Quenched free energy of a disordered directed polymer on three lanes

A directed path runs along three lanes, and at each step stays, with weight x, or moves to an adjacent lane. It then gains the weight u, v or w of the lane it is in. Steps are independently of type A with (u, v) = (1, 5) or B with (u, v) = (5, 1), equally likely, and x = 4 and w = 1 throughout. Bound γ = lim ⟨ln Z⟩/N = −βf per step.

Bounds are rounded outwards (lower ones down, upper ones up), as are the least and greatest ratios below. Gaps come from the printed numbers.

The state is the lane. From the old state (row) to the new (column), the transfer matrices are A = [4 5 0; 1 20 1; 0 5 4] and B = [20 1 0; 5 4 1; 0 1 4].

By Jensen, averaging Z itself bounds γ from above: (1/2)A + (1/2)B = [12 3 0; 3 12 1; 0 3 4] has the characteristic polynomial λ³ − 28λ² + 228λ − 504 and top eigenvalue 15.1377, so γ ≤ 2.7172. Multiplying each type's matrix by some c > 0 only adds ⟨ln c⟩ to γ, but can improve this annealed bound (Morita). Here that gains almost nothing. Such weights on runs of 2, 3 and 4 steps give 2.6872, 2.68349 and 2.68275. From below, ln Z is convex in the entries' logarithms, so each entry may be replaced by its geometric mean: [8.94427 2.23607 0; 2.23607 8.94427 1; 0 2.23607 4] has eigenvalue 11.3379, and γ ≥ 2.4281.

End the product of matrices with the column e = (1, 3, 1), which doesn't change γ. A step M after the k steps W multiplies Z by a weighted mean of the ratios of WMe's components to We's, whatever came earlier. So the mean logarithms of the least and greatest ratio bound γ.
k = 0: Ae = (19, 62, 19): 19 to 62/3; Be = (23, 18, 7): 6 to 23. So (1/2) ln 19 + (1/2) ln 6 ≤ γ ≤ (1/2) ln(62/3) + (1/2) ln 23, or 2.368 ≤ γ ≤ 3.083.
k = 1: AAe = (386, 1278, 386): 386/19 to 639/31; ABe = (182, 390, 118): 118/19 to 182/19; BAe = (442, 362, 138): 442/23 to 181/9; BBe = (478, 194, 46): 46/7 to 478/23. So (1/4) ln(386/19) + (1/4) ln(118/19) + (1/4) ln(442/23) + (1/4) ln(46/7) ≤ γ ≤ (1/4) ln(639/31) + (1/4) ln(182/19) + (1/4) ln(181/9) + (1/4) ln(478/23), or 2.419 ≤ γ ≤ 2.831.
k = 2: AAAe = (7934, 26332, 7934): 20.554 to 20.605; AABe = (2678, 8100, 2422): 6.274 to 6.938; ABAe = (3578, 7820, 2362): 1789/91 to 782/39; ABBe = (2882, 4404, 1154): 577/59 to 1441/91; BAAe = (8998, 7428, 2822): 20.357 to 20.520; BABe = (4030, 2588, 862): 431/69 to 155/17; BBAe = (9202, 3796, 914): 19.251 to 457/23; BBBe = (9754, 3212, 378): 189/23 to 20.406. The unrounded ratios give 2.503 ≤ γ ≤ 2.745.
k = 3: AAAAe = (163396, 542508, 163396): 20.594 to 20.603; AAABe = (51212, 167100, 50188): 6.325 to 6.455; AABAe = (53412, 162340, 48548): 19.944 to 20.045; AABBe = (33548, 92116, 26636): 10.997 to 12.528; ABAAe = (73132, 160380, 48428): 20.439 to 20.509; ABABe = (29060, 56652, 16388): 6.938 to 8.122; ABBAe = (55788, 86036, 22636): 19.357 to 19.616; ABBBe = (55076, 74372, 17572): 15.227 to 19.111; BAAAe = (185012, 152932, 58068): 20.561 to 20.589; BAABe = (61660, 48212, 17788): 6.303 to 6.853; BABAe = (79380, 51532, 17268): 19.697 to 20.033; BABBe = (62044, 33180, 9020): 10.464 to 15.396; BBAAe = (187388, 77524, 18716): 20.363 to 20.478; BBABe = (83188, 31364, 6036): 6.603 to 9.041; BBBAe = (187836, 62108, 7452): 19.257 to 138/7; BBBBe = (198292, 61996, 4724): 12.497 to 20.330. The unrounded ratios give 2.592 ≤ γ ≤ 2.710.

Gaps are relative to the plain annealed bound's excess over the last row's midpoint, 0.0346.
k | sequences | γ ≥ | γ ≤ | gap | time
3 | 16 | 2.592 | 2.710 | 341% | <0.01 s
4 | 32 | 2.641 | 2.695 | 156% | <0.01 s
5 | 64 | 2.664 | 2.688 | 69% | <0.01 s
6 | 128 | 2.6749 | 2.6847 | 28% | <0.01 s
7 | 256 | 2.6793 | 2.6835 | 12% | <0.01 s
8 | 512 | 2.6812 | 2.6830 | 5.2% | <0.01 s
10 | 2,048 | 2.68233 | 2.68265 | 0.92% | 0.01 s
12 | 8,192 | 2.682536 | 2.682593 | 0.16% | 0.05 s
14 | 32,768 | 2.682573 | 2.682584 | 0.032% | 0.2 s
16 | 131,072 | 2.6825794 | 2.6825813 | 0.0055% | 0.8 s
18 | 524,288 | 2.68258064 | 2.68258097 | 0.00095% | 3 s

The periodic chain AB = [105 24 5; 120 82 24; 25 24 21] grows at 2.5143 per step, below γ. Long pure stretches, with eigenvalues 12 + √74 and 20.3078, give 3.0182, above γ.